Weighted clusters for a compass–Heisenberg-type model on the quartz net, J = 1

Spins 1/2 with Pauli matrices σ = (X, Y, Z) sit on the infinite quartz net (a chiral four-coordinated net). Its 3D cell has three sites (A1 to A3), and A3(0,0,1) is A3 shifted by (0,0,1) cells. Each cell's six bonds are equivalent, with K = 1: x-bonds A1–A2, A1–A3(0,0,1), A2–A3; y-bonds A1–A2(−1,−1,0), A1–A3(0,−1,1), A2–A3(1,0,0).
H = Σ K σᵞᵢσᵞⱼ + J Σ σᵢ·σⱼ counts each bond once, with J = 1. Here γ is the bond's own axis. Bound the ground-state energy per site, e.

Bounds are rounded outwards (lower ones down, upper ones up). Unless stated otherwise, gaps and percentages come from the printed numbers.

Let k be the mean of ⟨σᵞσᵞ⟩ over the bonds and c that of ⟨σ·σ⟩ over the bonds. Then e = 2k + 2c. A symmetry that permutes the bonds' axes permutes X, Y and Z with them, by a rotation that includes time reversal if the permutation is odd. One bond is diagonal in Bell states, with levels −4, 0, 2, 2. Term by term, e ≥ −2 × 4 = −8.0000.

Any state bounds e from above. These repeat a unit along the given cell vectors, perhaps with commuting or disjoint gates on top, so that interval arithmetic can evaluate them on the infinite lattice.
optimized unit | repeated by | e ≤
six unentangled spins | (1,0,0) (0,1,0) (0,0,2) | −3 + 10⁻⁶
six spins with 12 commuting gates exp(−iθSᶻSᶻ), one a bond, in local axes | (1,0,0) (0,1,0) (0,0,2) | −3.6170
one 16-site and one 2-site cluster | (2,1,0) (1,2,0) (0,0,2) | −3.4000
one 16-site and one 2-site cluster joined by four 4-site and one 2-site gate | (2,1,0) (1,2,0) (0,0,2) | −3.6090

For Anderson's cluster bound, spread one cell's total couplings, 6 for k and 6 for c, over the matching terms in a cluster, to make an operator W. Averaged over its symmetry copies, ⟨W⟩ = 3e in the ground state, so e ≥ λ/3 for its lowest eigenvalue λ. The weights can be tuned, and other terms added with weights that cancel over equivalent places, since neither changes that average. These are six of 45 clusters tried with tuned weights, each the best trade-off of bound and simplicity in its size range, except V, picked as a weaker contrast:
I, A1 with its four neighbours: A1, A2, A3(0,0,1), A2(−1,−1,0), A3(0,−1,1)
II, A1 with its four neighbours and two further sites: A1, A2(−1,−1,0), A2, A3(0,−1,1), A3(0,0,1), A2(−1,−1,1), A2(0,0,1)
III, a bond with its six neighbours: A1, A2, A3, A3(0,0,1), A1(1,1,0), A2(−1,−1,0), A3(1,0,0), A3(0,−1,1)
IV, a bond with its six neighbours and two further sites: A1, A2, A3, A3(0,0,1), A1(1,1,0), A2(−1,−1,0), A3(1,0,0), A3(0,−1,1), A1(0,−1,0), A2(1,0,0)
V, A1 with its four neighbours and six further sites: A1, A2, A3(0,0,1), A2(−1,−1,0), A3(0,−1,1), A3, A2(0,0,1), A3(0,−1,0), A2(−1,−1,1), A1(0,0,1), A1(0,0,−1)
VI, A1 with its four neighbours and eight further sites: A1, A2, A3(0,0,1), A2(−1,−1,0), A3(0,−1,1), A3, A2(0,0,1), A3(0,−1,0), A2(−1,−1,1), A1(0,1,0), A1(0,−1,0), A1(1,1,0), A1(−1,−1,0)

The table has certified lower bounds on e, with the number of free weights in brackets. The gap is from a row's best bound to the best trial state's energy, relative to that energy's magnitude, 3.6170.
cluster | sites | bonds | equal weights | tuned weights | added pair terms | added four-site terms | gap | seconds
I | 5 | 4 | −4.2229 | none free | none free | none free | 17% | <0.1
II | 7 | 6 | −4.8795 | −4.1899 (4) | −4.0803 (18) | −4.0776 (51) | 13% | 1
III | 8 | 7 | −4.2326 | −4.1149 (6) | −4.0740 (25) | not run | 13% | 0.5
IV | 10 | 9 | −4.6318 | −4.0774 (8) | −3.9805 (45) | not run | 10% | 3
V | 11 | 12 | −4.6166 | −4.1362 (4) | −3.9628 (23) | not run | 9.6% | 4
VI | 13 | 12 | −4.3989 | −4.0283 (4) | −3.9176 (28) | not run | 8.3% | 27
On VI, tuned weights close 47% of the gap from −4.3989 and added pair terms 14%.

Number the sites of VI from 1 to 13. Each row's terms share its weight evenly.
for | terms | equal weight | mean in a ground state of that W | tuned weight
k | 1–2, 1–3, 1–4, 1–5 | 2 | −0.490 | 5.8
k | 2–6, 3–7, 4–8, 5–9 | 2 | −0.709 | −0.5
k | 2–12, 3–10, 4–13, 5–11 | 2 | −0.641 | 0.7
c | 1–2, 1–3, 1–4, 1–5 | 2 | −1.113 | 4.1
c | 2–6, 3–7, 4–8, 5–9 | 2 | −1.809 | 1.1
c | 2–12, 3–10, 4–13, 5–11 | 2 | −1.837 | 0.8
Equal weights let c be −1.837 on 2–12 but −1.113 on the equivalent 1–2. Tuning gives these two terms the weights 0.20 and 1.0, and both means become −1.433 in a mixture of the tuned W's lowest states. With these rounded weights, interval Cholesky factorization proves W ≥ −12.0852, so e ≥ −4.0284. The table's −4.0283 comes from a separate certificate, with the weights tuned to seven decimals.

That optimum still tells apart operators that the lattice makes equivalent. Added terms equalize the sets (a), (b) and (c) in turn, each the best of up to four tried, using seven of the 24 further free weights.
set | added terms | mean just before its turn | weight
(a) | X₁X₆, X₁X₇, Y₁Y₈, Y₁Y₉ | 0.378 | −1.99
(a) | X₂X₃, Y₄Y₅ | 0.505 | 1.77
(a) | X₈X₁₁, X₉X₁₃, Y₆Y₁₀, Y₇Y₁₂ | 0.552 | 0.22
(b) | X₁X₁₀, X₁X₁₂, Y₁Y₁₁, Y₁Y₁₃ | 0.402 | −0.68
(b) | X₁X₁₁, X₁X₁₃, Y₁Y₁₀, Y₁Y₁₂ | 0.361 | −1.57
(b) | X₂X₄, X₃X₅, Y₂Y₄, Y₃Y₅ | 0.442 | 1.97
(b) | X₆X₈, X₇X₉, Y₆Y₈, Y₇Y₉ | 0.507 | 0.28
(c) | Z₁Z₁₀, Z₁Z₁₂, Z₁Z₁₁, Z₁Z₁₃ | 0.048 | −0.73
(c) | Z₂Z₄, Z₃Z₅ | 0.115 | 0.69
(c) | Z₆Z₈, Z₇Z₉ | 0.136 | 0.04
The six earlier weights are now 8.81, −2.31, −0.5, 4.36, 1.1, 0.54. With this rounding, W ≥ −11.8549, so e ≥ −3.9517, a gain of 0.0767. With unrounded weights, the three steps bring 64%, 24% and 12% of the gain. The table's −3.9176 comes from a separate certificate, with all 28 free weights tuned to seven decimals.

The best lower bound is the table's entry for VI with added pair terms, whose certificate isn't printed. So −3.9176 ≤ e ≤ −3.6170, which is 0.6170 to 0.9176 below the unentangled state's −3. Diagonalizing 15 sites with periods (1,2,0) (1,0,1) (1,−1,−1) gives an uncertified −2.8074, which the upper bound rules out for the infinite lattice.
uncertified mean | optimum of cluster VI | best trial state | difference × coefficient in e
k | −0.5566 | −0.5368 | 0.0396
c | −1.4022 | −1.2717 | 0.2610
The last column adds up to 0.3006, which is cluster VI's gap.

Retuning cluster IV, without added terms, at other values of J gives these bounds, beside its uncertified means:
J | e ≥ | k | c
0.25 | −1.9235 | −0.61 | −1.39
0.5 | −2.6309 | −0.60 | −1.43
0.75 | −3.3510 | −0.59 | −1.45
1.25 | −4.8076 | −0.57 | −1.46
1.5 | −5.5403 | −0.57 | −1.47
2 | −7.0110 | −0.56 | −1.47
Used as a trial state at another J, the original ground state has energy e + (2c)(J − 1), which can't be below that row's bound. Since e ≤ −3.6170, J = 2 gives c ≥ (−7.0110 + 3.6170)/2 ≥ −1.697 and J = 0.25 gives c ≤ (−1.9235 + 3.6170)/(−1.5) ≤ −1.129.